Onsager's lower bound for Ds⁸⁺

The darmstadtium ion Ds⁸⁺ has 102 electrons and a fixed nucleus, with H = Σᵢ(−½∇ᵢ² − 110/rᵢ) + W (continuum, nonrelativistic, atomic units), where W sums 1/rᵢⱼ over 5151 pairs. Bound its lowest energy E by replacing W with a one-electron potential.

Bounds are rounded outwards (lower ones down, upper ones up). Gaps and percentages come from the printed numbers.

The Hartree–Fock determinant [Rn] 5f¹⁴ 6d² ³F gives E ≤ −39210. Its repulsion, 14147, is a spherical Hartree energy of 14722 less X = 575 for exchange and self-interaction. Dropping W leaves hydrogenic shells with 2, 8, 18, 32 and 42 electrons, so E ≥ −110²(2/2 + 8/8 + 18/18 + 32/32 + 42/50) = −58564.

Smear each electron into a unit cloud ∝ exp(−|x − xᵢ|²/s²). By Newton's theorem two clouds repel by at most 1/rᵢⱼ, and the 102 clouds minus any screening charge σ have positive Coulomb energy, a square that we drop. If σ is a sum of Gaussians with charges q and radii a,

W ≥ Σᵢu(rᵢ) − D,  u(r) = Σq erf(r/√(a² + s²))/r − 1/(√(2π)s),  D = ΣΣqq′/√(π(a² + a′²)).

The electrons are now independent, so E is at least the sum of the 102 lowest levels of −½∇² − 110/r + u, less D. One Gaussian, with q = 77.8, a = 0.19 and s = 0.049, makes u = 77.8 erf(r/√0.038501)/r − 1/(0.049√(2π)) and D = 77.8²/(0.19√(2π)) ≤ 12709.13. Sturm counts bound the levels from below, per electron: 1s² −5611.71, 2s² −1086.23, 2p⁶ −1082.60, 3s² −291.85, 3p⁶ −285.15, 3d¹⁰ −270.96, 4s² −92.21, 4p⁶ −86.26, 4d¹⁰ −73.42, 4f¹⁴ −51.20, 5s² −49.34, 5p⁶ −46.84, 5d¹⁰ −41.86, 5f¹⁴ −34.48, 6s² −33.02, 6p⁶ −31.78, 6d² −29.33, so E ≥ −28645.08 − 12709.13 ≥ −41355.

Mean radii run from 0.014 to 1.5, so let each electron take, at each r, the allowed s that makes u largest. Each row refits the parameters (the first four rows start from the later ones), and its gap is measured from −39210.

Gaussians in σ | total charge | allowed widths | E ≥ | gap | gap/X | seconds
1 | 77.8 | 0.049 | −41355 | 2145 | 3.73 | 0.7
6 | 101.84 | 0.038 | −40461 | 1251 | 2.18 | 0.6
5 | 101.9 | 0.022, 0.082 | −40010 | 800 | 1.39 | 1
6 | 101.9 | 0.017, 0.045, 0.14 | −39889 | 679 | 1.18 | 1
1 | 76.6 | all | −40977 | 1767 | 3.07 | 0.4
2 | 93.2 | all | −39950 | 740 | 1.29 | 0.6
3 | 99 | all | −39794 | 584 | 1.02 | 1
4 | 100.4 | all | −39774 | 564 | 0.981 | 2
5 | 101.7 | all | −39771 | 561 | 0.976 | 2
6 | 102 | all | −39770 | 560 | 0.974 | 2

Of the first row's gap, more Gaussians alone remove 42%, free widths alone 18%, and both 74%.

With the single width 0.038, (q, a) = (0.84, 0.033), (4.2, 0.048), (11.9, 0.076), (32.9, 0.18), (34.3, 0.48), (17.7, 0.96) gives D ≤ 14004.45 and, per electron, the lower bounds 1s² −5507.77, 2s² −1016.34, 2p⁶ −1003.70, 3s² −277.17, 3p⁶ −266.12, 3d¹⁰ −241.17, 4s² −85.75, 4p⁶ −79.72, 4d¹⁰ −67.11, 4f¹⁴ −48.15, 5s² −30.44, 5p⁶ −27.77, 5d¹⁰ −22.58, 6s² −16.17, 5f¹⁴ −15.91, 6p⁶ −15.30, 6d² −13.84, so E ≥ −26456.06 − 14004.45 ≥ −40461.

The last row's (q, a) = (1.6, 0.013), (4.8, 0.034), (13.1, 0.08), (31.2, 0.19), (33.6, 0.47), (17.7, 0.95) gives D ≤ 14668.54 (the unrounded sum of self-energies near 78.6, 270, 856, 2044, 958, 132 and cross terms near 238, 292, 296, 129, 33.6, 816, 875, 386, 101, 2237, 1042, 274, 2333, 643, 633). At a few radii, with one term for each Gaussian and the smeared electron's self-energy last, adding the terms as rounded:

r | best s | u(r) | screened charge 110 − ru
0.01 | 0.0097 | 99 + 149 + 182 + 185 + 81 + 21 − 41 = 676 | 103.2
0.03 | 0.015 | 52 + 119 + 174 + 183 + 81 + 21 − 27 = 603 | 91.9
0.1 | 0.033 | 16.0 + 47.9 + 117.6 + 167.4 + 79.3 + 20.9 − 12.1 = 437.0 | 66.3
0.3 | 0.081 | 5.3 + 16.0 + 43.7 + 99.8 + 70.1 + 20.3 − 4.9 = 250.3 | 34.9
1 | 0.29 | 1.60 + 4.80 + 13.10 + 31.20 + 33.25 + 14.97 − 1.38 = 97.54 | 12.5
3 | 1.2 | 0.53 + 1.60 + 4.36 + 10.40 + 11.19 + 5.87 − 0.33 = 33.62 | 9.1

Its lowest levels, beside those of the bare nucleus:

subshell | electrons | −110²/2n² | level ≥ | running sum
1s | 2 | −6050 | −5388.70 | −10777.40
2s | 2 | −1513 | −978.57 | −12734.54
2p | 6 | −1513 | −954.51 | −18461.60
3s | 2 | −672 | −267.17 | −18995.94
3p | 6 | −672 | −254.48 | −20522.82
3d | 10 | −672 | −230.19 | −22824.72
4s | 2 | −378 | −78.48 | −22981.68
4p | 6 | −378 | −72.15 | −23414.58
4d | 10 | −378 | −60.08 | −24015.38
4f | 14 | −378 | −43.01 | −24617.52
5s | 2 | −242 | −22.56 | −24662.64
5p | 6 | −242 | −19.77 | −24781.26
5d | 10 | −242 | −14.64 | −24927.66
5f | 14 | −242 | −8.04 | −25040.22
6s | 2 | −168 | −7.17 | −25054.56
6p | 6 | −168 | −6.17 | −25091.58
6d | 2 | −168 | −4.50 | −25100.58

So E ≥ −25100.58 − 14668.54 ≥ −39770, and the gap of 560 is 1.4% of the upper bound's size and 4.0% of the repulsion. Deleting each Gaussian in turn, without refitting, costs 74, 341, 1317, 3230, 1326 and 146.

Evaluating each step in the determinant splits the gap (uncertified):

source | first row | last row
smearing | 813 | 242
square: clouds about their spherical mean | 476 | 312
square: that mean minus σ | 739 | 2
the rest: orbital relaxation, mesh and rounding | 117 | 4

The hole energy, u minus the potential of σ, stands in for exchange. Per electron:

orbital | ⟨r⟩ | s there | exchange | hole energy | ratio
1s | 0.014 | 0.011 | −38.9 | −59.5 | 1.5
2s | 0.057 | 0.023 | −16.6 | −28.7 | 1.7
2p | 0.048 | 0.020 | −16.5 | −31.8 | 1.9
3s | 0.14 | 0.043 | −8.79 | −15.8 | 1.8
3p | 0.13 | 0.040 | −8.67 | −16.7 | 1.9
3d | 0.11 | 0.036 | −8.55 | −17.7 | 2.1
4s | 0.29 | 0.078 | −4.84 | −8.87 | 1.8
4p | 0.29 | 0.078 | −4.69 | −9.06 | 1.9
4d | 0.28 | 0.076 | −4.44 | −9.21 | 2.1
4f | 0.26 | 0.071 | −4.09 | −9.34 | 2.3
5s | 0.57 | 0.15 | −2.54 | −4.69 | 1.8
5p | 0.58 | 0.16 | −2.39 | −4.62 | 1.9
5d | 0.62 | 0.17 | −2.08 | −4.36 | 2.1
5f | 0.71 | 0.19 | −1.56 | −3.76 | 2.4
6s | 1.2 | 0.37 | −0.935 | −2.02 | 2.2
6p | 1.3 | 0.41 | −0.786 | −1.87 | 2.4
6d | 1.5 | 0.49 | −0.644 | −1.54 | 2.4

Summed over the determinant's electrons, hole energies overshoot exchange by 41, 116, 154, 155, 71 and 10 in shells n = 1, 2, 3, 4, 5 and 6. The gap is 133 times the 6d orbital's binding energy, 4.22, far too coarse for ionization energies.